First hole band in a continuum model of twisted bilayer MoTe₂ at 4.5°

Take a moiré period of 4.5 nm and a mass of 0.6 mₑ, rounded so that a wave p = (h, j), in reciprocal vectors 60° apart, costs 165|p|² = 165(h² + hj + j²) meV. Summing over g = (1, 0), (−1, 1), (0, −1), and with illustrative couplings, one valley's holes see −42 Σ cos(g·r + 75°) in layer 1 and −42 Σ cos(g·r − 75°) in layer 2. Tunnelling out of layer 2 multiplies by −13 Σ exp(iq·r), over q = (−1/3, −1/3), (2/3, −1/3), (−1/3, 2/3). Bloch vector k has p = k + G + K in layer 1 and k + G − K in layer 2, with K = (1/3, 1/3). G is any reciprocal vector. With bands E₁(k) ≤ E₂(k) ≤ …, bound the first one's width W and the gap Δ = min E₂ − max E₁, and test whether the band is topological.

Bounds not marked as approximate are rounded outwards (lower ones down, upper ones up), scaled squared distances up and margins down. Percentages and bounds on W and Δ come from the printed numbers.

The potential is at least −89.1 and the tunnelling at most 39 in norm, so H ≥ 165|p|² − 128.1. Using that on the waves beyond a cutoff, in the Schur complement, gives a lower matrix to set against Ritz's. At Γ and ±K, combine each wave with its turns by 120°, which takes (1, 0) to (−1, 1), and by 240°, weighted by 1, ωᵐ and ω²ᵐ, with ω = exp(2πi/3). H conserves this rotation index m, and the waves with |p|² ≤ 1/3 give these small matrices:

k | m | layer: diagonal entry | size of coupling | lowest level ≤ | with more waves
Γ | 0 | 1: 55 − 42 cos 75° ≈ 44.13; 2: 55 − 42 cos 75° ≈ 44.13 | 26 | 18.2 | [13.4, 13.5]
Γ | 1 | 1: 55 − 42 cos 195° ≈ 95.57; 2: 55 − 42 cos 195° ≈ 95.57 | 13 | 82.6 | [62.6, 62.7]
Γ | 2 | 1: 55 − 42 cos 315° ≈ 25.302; 2: 55 − 42 cos 315° ≈ 25.302 | 13 | 12.4 | [8.7, 8.8]
K | 0 | 1: 55 − 42 cos 75° ≈ 44.13; 2: 0 | 13√3 | −9.4 | [−21.4, −21.3]
K | 1 | 1: 55 − 42 cos 315° ≈ 25.302 | – | 25.4 | [16.7, 16.8]
K | 2 | 1: 55 − 42 cos 195° ≈ 95.57 | – | 95.6 | [75.7, 75.8]

Inversion with the layers swapped gives −K the levels of K, with the same m. In the whole zone |k| ≤ 1/√3, and one lower matrix serves for all levels below 21 if the omitted waves lie higher:

waves | omitted waves at least | upper − lower for E₁ and E₂ at the corners
24 | 165(√(13/3) − 1/√3)² − 128.1 ≈ 245 | up to about 1.4
42 | 165(√(19/3) − 1/√3)² − 128.1 ≈ 492 | up to about 0.026

The symmetry k → −k, the rotations and a mirror with complex conjugation leave 1/12 of the zone, a triangle with corners Γ = (0, 0), M = (1/2, 0) and K = (1/3, 1/3). Cut it into cells, and let μ ≤ E₁ be the lower matrix's least eigenvalue. For any point c, μ − 165|k − c|² is concave in k, so its least value at the corners bounds the whole cell. With rounded entries, four triangles give E₁ ≥ −22.0:

corners | μ there | c | 165 × squared distance to c | least difference
Γ, M, (1/6, 1/6) | 8.7, −16.8, −12.1 | (0.39, 0.03) | 27.2, 1.7, 6.3 | −18.5
(1/6, 1/6), (1/3, 1/12), K | −12.1, −15.7, −21.4 | (0.33, 0.28) | 9.6, 6.3, 0.6 | −22.0
(1/3, 1/12), (5/12, 1/6), K | −15.7, −19.4, −21.4 | (0.33, 0.28) | 6.3, 1.8, 0.6 | −22.0
(1/3, 1/12), M, (5/12, 1/6) | −15.7, −16.8, −19.4 | (0.43, 0.15) | 3.4, 2.8, 0.1 | −19.6

From above, freeze each cell's lowest state at its centre. Its energy is convex in k, so the corners prove E₁ ≤ 12.5:

corners | frozen state's energy there
Γ, (1/4, 0), (1/12, 1/12) | 12.5, −7.1, −0.7
(1/12, 1/12), (1/4, 0), (1/6, 1/6) | −0.9, −7.0, −10.9
(1/6, 1/6), M, K | −10.4, −12.0, −19.1
(1/4, 0), M, (1/6, 1/6) | −7.9, −14.8, −9.1

E₂ is bounded from below like E₁, after adding to the lower matrix a large multiple of the projector on the centre's lowest state, which has rank one. Conversely, E₁ ≤ −21.319 at K, E₁ ≥ 8.704 at Γ and E₂ ≤ 5.483 at M, so Δ ≤ −3.221 and W ≥ 30.023. The slack is the distance to that, as a share of it. Now bisect the worst cell repeatedly, each half keeping its parent's bound if that is better. Here the corner values and distances aren't rounded.

triangles, at most | min E₁ ≥ | max E₁ ≤ | min E₂ ≥ | W ≤ | slack | time
4 | −21.9 | 12.5 | 2.5 | 34.4 | 15% | 76 ms
16 | −21.329 | 8.715 | 5.432 | 30.044 | 0.070% | 0.4 s

So 30.023 ≤ W ≤ 30.044 and −3.283 ≤ Δ ≤ −3.221 meV. The bands overlap in energy, so these bounds don't show that band 1 is separate, or decide its Chern number.

As the bias (half of which is added to layer 1, and half taken from the last layer) varies from its 0 meV, these are the lowest state's m and the least margin by which it lies below the next:

bias | Γ | K | −K
0 | 2, by 4.6 | 0, by 38 | 0, by 38
5 | 2, by 4.9 | 0, by 42 | 0, by 33
15 | 2, by 6.4 | 0, by 51 | 0, by 25
40 | 2, by 11 | 0, by 74 | 0, by 7.0
80 | 2, by 15 | 0, by 111 | 1, by 9.7

So bands 1 and 2 touch at −K between 40 and 80.